Levels of a spiked oscillator, bounded by its classical partition function

In the continuum in three dimensions, H = −∇² + V(r) (ħ = 1, mass ½), with V(r) = r² + 1/r⁴. Bound the lowest level E for ℓ = 0, 1, 2, 3, 4, 8 and 9, from integrals of the Boltzmann factor e^(−tV). Errors, in brackets, are relative to the kinetic energy.

Bounds are rounded outwards (lower ones down, upper ones up). Errors come from the printed numbers, unless stated otherwise.

Dividing out r^ℓ makes each of these levels a ground state in D = 3 + 2ℓ dimensions. There the classical partition function is Z = cJ/t^(D/2), with J = ∫r^(D−1) e^(−tV) dr and c = 2^(1−D)/Γ(D/2). Golden–Thompson gives e^(−tE) ≤ Z for every t (Symanzik's bound). One can instead bound the kinetic energy by the density's entropy (log-Sobolev), and then use Gibbs' variational principle. That raises the bound to E ≥ (D ln(e/2) − ln Z)/t, which is exact for an oscillator. For comparison, Hardy's inequality gives E ≥ min[V + 0.25(D − 2)²/r²]. From above, ψ = e^(−tV/2) has the energy ⟨V⟩ + 0.25t²⟨V′²⟩, where V′ = 2r − 4/r⁵. Integrals are enclosed in interval arithmetic, and errors are measured from the middle of a validated node count's interval.

For ℓ = 0, D = 3, c = 1/(2√π) and 4.494 < E < 4.495, with a kinetic energy near 1.36.
- Hardy's inequality gives the minimum of V + 0.25/r², at r ≈ 1.2, so E ≥ 2.08 (178%).
- Symanzik, at t = 1.7: J ≈ 0.03577 and ln Z ≈ −5.392, so E ≥ 3.17 (97%).
- Log-Sobolev, at t = 1.2: J ≈ 0.1194, so tE is at least about 0.921 + 3.664, and E ≥ 3.82 (50%). Numerically, Gibbs' step causes 33% of the unrounded error.
- The trial state, at t = 0.65: ⟨V⟩ ≈ 3.3138 and ⟨V′²⟩ ≈ 15.0171, so E ≤ 4.90 (30%).

The log-Sobolev bound in the other sectors:
ℓ | c | t | J | ln Z | lower
1 | 1/(12√π) | 1.1 | 0.3401 | −4.374 | 5.37 (8.6%)
2 | 1/(120√π) | 1.04 | 1.1914 | −5.3220 | 7.182 (1.3%)
3 | 1/(1680√π) | 1.02 | 4.79761 | −6.51991 | 9.0995 (0.21%)
4 | 1/(30240√π) | 1.01 | 23.3070 | −7.79526 | 11.0600 (0.041%)
8 | 1/(17643225600√π) | 1.002 | 57613.938 | −13.2234439 | 19.015616 (0.00038%)
9 | 1/(670442572800√π) | 1.001 | 553829.46 | −14.5894515 | 21.012348 (0.00016%)

The other two lower bounds, the trial state's upper bound, and the true level with its uncertified kinetic energy:
ℓ | Hardy | Symanzik | trial state | E between | ⟨T⟩
1 | 3.35 (99.98%) | 4.18 (62%) | 5.83 (12%) | 5.559 and 5.560 | 2.21
2 | 5.15 (62%) | 5.43 (54%) | 7.35 (3.8%) | 7.2242 and 7.2243 | 3.32
3 | 7.07 (46%) | 6.78 (53%) | 9.151 (0.96%) | 9.10865 and 9.10866 | 4.40
4 | 9.04 (37%) | 8.19 (53%) | 11.075 (0.23%) | 11.06224 and 11.06225 | 5.44
8 | 17.01 (21%) | 14.00 (53%) | 19.01584 (0.0020%) | 19.0156520 and 19.0156521 | 9.48
9 | 19.0 (19%) | 15.4 (53%) | 21.012449 (0.00080%) | 21.0123651 and 21.0123653 | 10.5

Hardy beats Symanzik for ℓ = 3, 4, 8 and 9, but never beats log-Sobolev here.